The third electron miniband of a nonpolar GaN/AlGaN superlattice with five layers in 6.8 nm

At zero in-plane momentum, an electron's envelope u(z) has H = −(d/dz) p (d/dz) + V, with p = (38.1/m) meV nm² for a relative mass m. These model layers repeat without end:

layer | material | d (nm) | V (meV) | m
1 | Al0.5Ga0.5N | 1 | 850 | 0.26
2 | GaN | 2 | 0 | 0.2
3 | Al0.1Ga0.9N | 1 | 160 | 0.21
4 | Al0.5Ga0.5N | 0.8 | 850 | 0.26
5 | GaN | 2 | 0 | 0.2

Enclose miniband 3 for all Bloch vectors, in meV.

All bounds are rounded outwards (lower ones down, upper ones up). Widths, gaps and percentages come from the printed bounds.

A free (Neumann) cut lets u jump, so it can only lower the levels. A hard (Dirichlet) one forces u = 0, and can only raise them. Neither leaves any dependence on the Bloch vector. Cutting all five interfaces leaves boxes with levels V + p(jπ/d)², from j = 0 if free and j = 1 if hard. Here p ≈ 146.54, 190.50, 181.43, 146.54, 190.50 and pπ²/d² ≈ 1446.3, 470.04, 1790.6, 2259.8, 470.04. Rounded outwards, the free levels start 0, 0, 160, 470 and the hard ones 471, 471, 1881, 1881.

Cutting through the middles of layers 1 and 4 leaves two wells.

between layers | lowest free levels ≥ | lowest hard levels ≤
1 and 4 | 131.3, 447.8, 859.6 | 156.6, 575.2, 1185.1
4 and 1 | 164.0, 632.1 | 231.8, 933.2

Sorted, these put miniband 3 in [447.8, 575.2] and miniband 4 above 632.1, which proves a gap between them.

Each level is certified by a count. A layer's solution with end values u and w gives ⟨H − E⟩ = a(u² + w²) − 2buw, where q = √(|E − V|/p), a = pq cot qd and b = pq/sin qd (hyperbolic if E < V). Adding these forms gives an exact Schur complement, a cyclic matrix in which neighbouring interfaces couple by −b (the last by +b if u is antiperiodic). So the levels below E number Σ ⌊qd/π⌋, over layers with E > V, plus that matrix's negative pivots (Wittrick–Williams).

By Floquet theory the bottom of miniband 3 is the third periodic level. At E = 485.6, with p and q unrounded in the later columns:

layer | E − V | q | qd | a | b
1 | −364.4 | 1.5769 | 1.577 | 251.689 | 99.744
2 | 485.6 | 1.5966 | 3.193 | 5891.890 | −5899.735
3 | 325.6 | 1.3396 | 1.340 | 57.204 | 249.691
4 | −364.4 | 1.5769 | 1.262 | 271.385 | 142.306
5 | 485.6 | 1.5966 | 3.193 | 5891.890 | −5899.735

From the interface before layer 1, the diagonal is 6143.579, 6143.579, 5949.094, 328.589, 6163.275 and the corner entry 5899.735. These rounded entries have pivots 6144, 6142, 282, 108, 0.56, of the same signs as the exact ones, so the count is 2 + 0 = 2 and the bottom is above 485.6.

The top of miniband 3 is the third antiperiodic level. At E = 514.9:

layer | E − V | q | qd | a | b
1 | −335.1 | 1.5122 | 1.512 | 244.23 | 102.68
2 | 514.9 | 1.6440 | 3.288 | 2122.52 | −2145.50
3 | 354.9 | 1.3986 | 1.399 | 44.13 | 257.56
4 | −335.1 | 1.5122 | 1.210 | 264.87 | 145.10
5 | 514.9 | 1.6440 | 3.288 | 2122.52 | −2145.50

From the interface before layer 1, the diagonal is 2366.75, 2366.75, 2166.65, 309.00, 2387.39 and the corner entry −2145.50. These rounded entries have pivots 2367, 2362, 218, 4.8, −23.1, of the same signs as the exact ones, so the count is 2 + 1 = 3 and the top is below 514.9.

Bisecting on the same count gives the levels for each choice of cut:

cut at | bottom ≥ | top ≤ | excess over the last row's width | time
every interface | 160 | 1881 | 5792% | –
every barrier | 447.8 | 575.2 | 336% | 0.3 s
middle of layer 1 only | 474.9 | 530.4 | 90% | 77 ms on average
middle of layer 2 only | 215 | 672 | 1465% | –
middle of layer 3 only | 484 | 702 | 646% | –
middle of layer 4 only | 467.6 | 538.5 | 143% | –
middle of layer 5 only | 202 | 709 | 1636% | –
no cut | 485.63 | 514.84 | – | 62 ms

The free cut in layer 4 loses about 18 at the bottom. Adding γu² just after it and subtracting γu² just before it changes nothing in the uncut crystal, but makes the bound 480.47 at γ = −73, 485.59 at γ = −150 and 395.23 at γ = −290 meV nm. These γ are chosen from the uncut crystal's edge state, as about half, once and twice its p(du/dz)/u ≈ −145 there.

With no cut, the bottom is also at most 485.64 and the top at least 514.83, so the width lies in [29.19, 29.21]. Miniband 2 ends in [202.56, 202.57], so the gap below lies in [283.06, 283.08]. Miniband 4 starts in [708.56, 708.57], so the gap above lies in [193.72, 193.74].